A moment hierarchy for spins 3/2 on a 13-site fragment of the face-centred cubic lattice

All 13 sites have spin s = 3/2. H = Σ J Sᵢ·Sⱼ over 26 bonds:
J = 1 on the path 1–2–…–5, the path 9–10–…–13, 1–3, 1–4, 2–5, 3–5, 3–8, 4–7, 4–8, 5–7, 5–8, 6–9, 6–10, 6–11, 7–9, 7–10, 9–11, 9–12, 10–13, 11–13
It has 6.7×10⁷ states and 8 site symmetries. Enclose its ground-state energy E₀.

Bounds are rounded outwards (lower ones down, upper ones up). Gaps and percentages come from the printed bounds.

Luttinger–Tisza. As a matrix, J + diag(μ) ⪰ 0 for μ = 1.84 on {1,2,12,13}, 1.36 on {3,11}, 2.2 on {4,5,9,10}, 1.55 on {6,8} and 2.58 on {7}. Then H + ½Σ μSᵢ² is a sum of squares, and E₀ ≥ −½Σ μ s(s+1) = −½(4×1.84×3.75 + 2×1.36×3.75 + 4×2.2×3.75 + 2×1.55×3.75 + 2.58×3.75) ≥ −46.050. With s² instead, unentangled states have ⟨H⟩ ≥ −27.630.

Or split H into solvable pieces and their symmetry images, and add up the minima. S(A) sums the spins on the sites A:
  0.5 S(3,4,5,8)² ≥ 0; likewise S(6,9,10,11)²
  0.5 S(1,2,3)² ≥ 0.5×(1/2)×(3/2) = 0.375; likewise S(11,12,13)²
  S₄·S(1,7) ≥ −(3/2)×(3 + 1) = −6; likewise S₅·S(2,7), S₉·S(7,12) and S₁₀·S(7,13)
Subtract the squares' s(s+1) terms, 7×3.75 = 26.25. So E₀ ≥ 2×0.375 − 4×6 − 26.25 = −49.5.

Matrix-product states of spin 3/2 keeping 10, 30, 100 and 300 multiplets (3 s) certify E₀ ≤ −35.605, −36.112, −36.120 and −36.120. From below, minimize ⟨H⟩ over moments that obey ⟨O†O⟩ ≥ 0 for O in a growing span of operators, and two commutator conditions that any ground state meets. Quadratics are Sᵢ·Sⱼ, Sᵢ×Sⱼ and the symmetric traceless tensors SᵢᵃSⱼᵇ (also with i = j). Gaps are relative to the best trial energy, −36.120:
  the identity and the 13 spins, which is Luttinger–Tisza with the best μ (23 moments, <0.1 s): E₀ ≥ −45.949, gap 27%
  + quadratics on the 26 bonds (257 moments, <0.1 s): E₀ ≥ −38.209, gap 5.8%
  + quadratics on 46 pairs within distance 2 (474 moments, 0.2 s): E₀ ≥ −37.558, gap 4.0%
  + quadratics on all 78 pairs (632 moments, 0.4 s): E₀ ≥ −37.473, gap 3.7%
  + ⟨[H, Sᵢ·Sⱼ×Sₖ]⟩ = 0 (632 moments, 0.5 s): E₀ ≥ −37.399, gap 3.5%
  + ⟨[O†, [H, O]]⟩ ≥ 0 (632 moments, 2 s): E₀ ≥ −37.244, gap 3.1%
  + Sᵢ(Sⱼ·Sₖ) and Sᵢ·Sⱼ×Sₖ on connected sites (3150 moments, 11 s): E₀ ≥ −36.506, gap 1.1%
So −2.8082 ≤ E₀/13 ≤ −2.7784. Entanglement gains at least −27.63 + 36.12 = 8.49, and the enclosure's width, 0.386, is 4.5% of that.

The quadratics gain 8.476 in reaching −37.473. That bound falls to −38.417 (11% of the gain lost) without Sᵢ·Sⱼ, falls to −44.105 (78% of the gain lost) without Sᵢ×Sⱼ and falls to −37.511 (under 1% of the gain lost) without the tensors.

Uncertified mean ⟨Sᵢ·Sⱼ⟩ in the last relaxation (trial state in brackets), for 38 of the 78 pairs:
  distance 1: −2.01 (−1.63) on 2 pairs like 1–2, −1.17 (−1.38) on 4 pairs like 1–3, −2.55 (−2.68) on 4 pairs like 1–4, 0.23 (0.49) on 4 pairs like 3–4, −2.42 (−2.51) on 2 pairs like 3–8, −0.73 (−1.06) on 2 pairs like 4–5, −1.67 (−1.52) on 4 pairs like 4–7
  distance 2: 1.30 (1.22) on 4 pairs like 1–5
  distance 3: −0.25 (−0.34) on 8 pairs like 1–9
  distance 4: 0.23 (0.48) on 4 pairs like 1–6
The pieces' gap of 37% arises as the trial state's unrounded correlations give 0.5 S(3,4,5,8)² ≈ 2.2 against 0, 0.5 S(1,2,3)² ≈ 1.23 against 0.375 and S₄·S(1,7) ≈ −4.2 against −6.

With ⟨H⟩ at most the trial energy, quadratics and commutators certify that in any ground state ⟨Sᵢ·Sⱼ⟩, averaged over the 4 pairs like 3–4, is in [−1.61, 1.47], which leaves its sign open. Likewise S(S+1) ≤ 12.8, so the total spin is at most 5/2.